Hydrogen in a narrow cone: Temple and Lehmann bounds

In atomic units, H = −½∇² − 1/r acts in the 3D continuum region r < 5, cos θ > √(3/5), with ψ = 0 at r = 5 and ψ = 0 on the cone. Enclose E, the lowest level with the angular factor 5cos³θ − 3cos θ. Levels are counted within that sector.

Bounds, including intermediate ones, are rounded outwards (lower ones down, upper ones up). Gaps and percentages come from the printed numbers.

If E < ρ ≤ E₂, the second level, then (H − E)(H − ρ) ≥ 0. That gives Temple's E ≥ ⟨H⟩ − variance/(ρ − ⟨H⟩) whenever ⟨H⟩ < ρ. Removing the wall at r = 5 lowers every level, to the Coulomb level n = 3 + 2 = 5, so E₂ ≥ −1²/(2·5²) = −0.02000. A share 0.12 of the kinetic energy holds −1/r above its level n = 4, −0.03125/0.12. The other 0.88 sees the empty cavity, whose second level exceeds 2.17, so E₂ ≥ 0.88·2.17 − 0.03125/0.12 ≥ 1.649. The tangent 1/r ≤ (13/8)/r² + 2/13 turns the empty cavity's Bessel order 7/2 into 3. That function's second positive zero exceeds 9.761, so E₂ ≥ 9.761²/50 − 2/13 ≥ 1.751. Rounding down, take ρ = 1.7.

The angular factor is an eigenfunction of the angular Laplacian with eigenvalue −12. Put r = 5x and write the radial function as r³ f(x). On 0 < x < 1,
  Hf = [−x f″ − 8f′ − 10f]/(50x).
The measure is x⁸ dx, and f needs f(1) = 0. The first three basis functions are
  f₁ = 1 − x,  Hf₁ = −(1/25)/x + 1/5
  f₂ = x − x²,  Hf₂ = −(4/25)/x + 4/25 + (1/5)x
  f₃ = x² − x³,  Hf₃ = −9/25 + (2/5)x + (1/5)x²
i, j | ⟨fᵢ, fⱼ⟩ | ⟨fᵢ, Hfⱼ⟩ | ⟨Hfᵢ, Hfⱼ⟩
1, 1 | 1/495 | 1/600 | 421/157500
1, 2 | 1/660 | 17/12375 | 73/26250
2, 2 | 1/858 | 59/49500 | 437/144375
1, 3 | 1/858 | 19/16500 | 283/99000
2, 3 | 1/1092 | 223/214500 | 793/247500
3, 3 | 1/1365 | 281/300300 | 929/268125

Alone, f₁ has ⟨H⟩ = 33/40 ≈ 0.8250 and variance 0.6425. Subtracting 0.6425/0.875 ≈ 0.7343 gives E ≥ 0.090.
The 2×2 secular equation 3750ε² − 11950ε + 6331 = 0 has roots 0.67114 and 2.5156 (rounded up), so E ≤ 0.67114. Lehmann's vector, which maximizes the Temple bound, is near
  f = 11f₁ − 9f₂ = 11 − 20x + 9x²,
  Hf = 1/x + 19/25 − (9/5)x,
with ⟨H⟩ = 6747/10000 ≈ 0.67470 and variance 0.007595. Subtracting 0.007595/1.025 ≈ 0.00741 gives E ≥ 0.66729.
The 3×3 secular equation 75000ε³ − 583375ε² + 1075620ε − 481208 = 0 has roots 0.66966, 1.8074 and 5.3014 (rounded up), so E ≤ 0.66966. Lehmann's vector is near
  f = 9f₁ − 12f₂ + 4f₃ = 9 − 21x + 16x² − 4x³,
  Hf = (39/25)/x − 39/25 − (4/5)x + (4/5)x²,
with ⟨H⟩ = 23981/35800 ≈ 0.669860 and variance 9.519e-4. Subtracting 9.519e-4/1.030 ≈ 0.000924 gives E ≥ 0.668936.

More polynomials close the gap, which is given relative to Δ = E₂ − E ≈ 1.13:
functions | Ritz upper | Temple with Ritz's vector | Lehmann lower | gap/Δ | seconds
1 | 0.83 | 0.09 | 0.09 | 0.65 | 0.001
2 | 0.6712 | 0.6508 | 0.6673 | 0.0035 | 0.002
3 | 0.66966 | 0.66785 | 0.66901 | 5.8e-4 | 0.003
4 | 0.669459 | 0.669293 | 0.669414 | 4.0e-5 | 0.004
6 | 0.669451986 | 0.669451753 | 0.669451907 | 7.0e-8 | 0.007

The lower bound that each floor gives, with three functions (the last is min Hψ/ψ for a polynomial with one node):
floor | ρ | Lehmann
free atom | −0.02 | no bound
shared kinetic energy | 1.649 | 0.668959
inverse-square tangent | 1.751 | 0.669080
local energy | 1.79 | 0.669143
At ρ = 1.7, raising the lower bound from 0.66901 to 0.669451907 closes 68% of the 3-function gap.

Local-energy bounds on the same level with ∂ψ/∂r = −σψ at r = 5:
σ | lower | upper
0 | 0.1659 | 0.1660
0.2 | 0.2471 | 0.2472
2 | 0.5256 | 0.5257
∞ (ψ = 0) | 0.6694 | 0.6695